Two electrons on a ring with a barrier

Two electrons (ħ = m = 1) move in the continuum on a ring of circumference 12, with −6 ≤ x ≤ 6, in the potential v(x) = 0.5χ[−0.25, 0.25], where χ is 1 on its interval and 0 elsewhere. They have the softened Coulomb repulsion w(r) = 1/√(r² + 0.0625) along the chord r = (12/π)|sin(πΔx/12)|. E is the lowest singlet without flux. What does a flux Φ of half a quantum do?

Bounds, including those on w and one-electron levels, are rounded outwards (lower ones down, upper ones up). Tabulated gaps come from the printed numbers.

The lowest one-electron levels are:
Φ | orbital | free wavenumber | energy to first order in v | certified at least
0 | 1 | 0 | 0 + 0.021 | 0.013
0 | 2, 3 | ±(1/6)π | 0.137 + 0.021 ± 0.021 | 0.137, 0.175
½ | 1, 2 | ±(1/12)π | 0.034 + 0.021 ± 0.021 | 0.034, 0.066
Dropping w gives E ≥ 2 × 0.013 = 0.026, and w ≥ w(12/π) ≥ 0.261 raises that to 0.287.

A preliminary trial state gives E ≤ 0.42. Bazley's inequality w ≥ P[P(w + c)⁻¹P]⁻¹P − c holds for any projection P and shift c > 0. If P keeps the orbital products with energy under the cutoff 0.42 + c, all others stay at or above 0.42, and a finite matrix gives the bound. For the orbitals (1,1) alone, ⟨w⟩ ≈ 0.718 would become 1/0.8245 − 0.7 ≈ 0.513 at c = 0.7. The cutoff 1.12 keeps 13 singlets and gives 0.412. The best trial state's main configurations in the first eight orbitals have these uncertified weights.
orbitals | energy | in that matrix's lowest state | in the best trial state
(1,1) | 2 × 0.013 = 0.026 | 0.7101 | 0.7050
(2,2) | 2 × 0.137 = 0.274 | 0.1719 | 0.1747
(3,3) | 2 × 0.175 = 0.350 | 0.0767 | 0.0783
(1,3) | 0.013 + 0.175 = 0.188 | 0.0409 | 0.0414
all others | – | 0.0004 | 0.0006

Rayleigh–Ritz gives upper bounds, and gaps are relative to w's effect, 0.387.
c | cutoff | states | lower | upper | gap | time
0.7 | 1.12 | 13 | 0.41276 | 0.41356 | 0.21% | 20 ms
3 | 3.42 | 38 | 0.41303 | 0.41323 | 0.052% | 40 ms
10 | 10.42 | 127 | 0.413113 | 0.413141 | 0.0072% | 60 ms
30 | 30.42 | 359 | 0.4131232 | 0.4131285 | 0.0014% | 0.19 s
At the fixed cutoff 10.42, c = 0.5 gives 0.413017, c = 5 gives 0.413096, c = 10 gives 0.413113 and c = 11 gives only the omitted states' 10.42 − 11 = −0.58. Altogether 0.4131232 ≤ E ≤ 0.4131285. Even without w, the enclosures of the orbital energies would leave a gap of 2.1×10⁻⁶.

The same method encloses the other states.
state | bound without w | main orbitals and weight | lower | upper | minus E
lowest triplet at Φ = 0 | 0.150 | (1,2), 98% | 0.463618 | 0.463630 | [0.0504895, 0.0505068]
lowest singlet at Φ = ½ | 0.068 | (1,1), 43% | 0.4613207 | 0.4613242 | [0.0481922, 0.0482010]
lowest triplet at Φ = ½ | 0.100 | (1,2), 98% | 0.415717 | 0.415733 | [0.0025885, 0.0026098]
The flux raises the ground state by between 0.0025885 and 0.0026098. The ground state is a singlet at Φ = 0 and a triplet at Φ = ½.

Other repulsions give:
w | ground state at Φ = 0 | at Φ = ½ | shift
0.1/√(r² + 0.0625) | singlet [0.08977, 0.08979] | triplet [0.13383, 0.13384] | [0.04404, 0.04407]
0.25/√(r² + 0.0625) | singlet [0.15947, 0.15948] | triplet [0.18239, 0.18240] | [0.02291, 0.02293]
0.5/√(r² + 0.0625) | singlet [0.25202, 0.25204] | triplet [0.26165, 0.26167] | [0.00961, 0.00965]
1.5/√(r² + 0.0625) | singlet [0.56495, 0.56496] | triplet [0.56586, 0.56588] | [0.00090, 0.00093]